A Landau-level droplet of twelve bosons at L = 12 with Gaussian repulsion: bounds from pair numbers

Twelve bosons in the plane are restricted to one Landau level, with orbitals of angular momentum 0, 1, 2, … and total angular momentum L = 12, which leaves 77 states. A pair of relative angular momentum m (even) has the energy V_m = (9/10)^m, as for a Gaussian potential in the lowest level. Bound the least interaction energy E.

After allowing for any numerical error, bounds are rounded outwards (lower ones down, upper ones up).

The energy is Σ V_m n_m, where n_m ≥ 0 is the mean number of pairs with that m, so conditions on the n_m bound it from below. The m of the 66 pairs sum to 12/2 times the part of L that isn't in the centre of mass, so Σ m n_m ≤ 12·12/2 = 72, a mean m ≤ 12/11. The optimum, on the convex hull of V_m, is n₀ = 30 and n₂ = 36, with V₀ = 1 and V₂ = 0.81, so E ≥ 30·1 + 36·0.81 → 59.16.

The guiding-centre structure factor at wave number √x is a mean square. Averaged over directions, that says S(x) = 6 exp(x/2) + Σ n_m L_m(x) ≥ 0, with Laguerre's L_m. That optimum satisfies this at all 19 points tried, so nothing is gained.

From above, the best single configuration, in the orbitals 1¹² (exponents are occupations), has n₀, n₂, …, n₁₂ ≈ 33.00, 33.00, 0, 0, 0, 0, 0 and, from all its unrounded n_m, E ≤ 59.73. Diagonalization gives 30.00, 36.00, 0, 0, 0, 0, 0 and E ≤ 59.17. So the pair bound is already sharp, to within 10⁻⁶ before rounding.

For L = 9 to 14, the best of these methods, rerun at each L, put E in [60.87, 60.88], [60.30, 60.31], [59.73, 59.74], [59.16, 59.17], [58.59, 58.78], [58.03, 58.23]. So it falls strictly on reaching L = 10, 11, 12, 13 and 14, where the lowest state can't be a centre-of-mass excitation.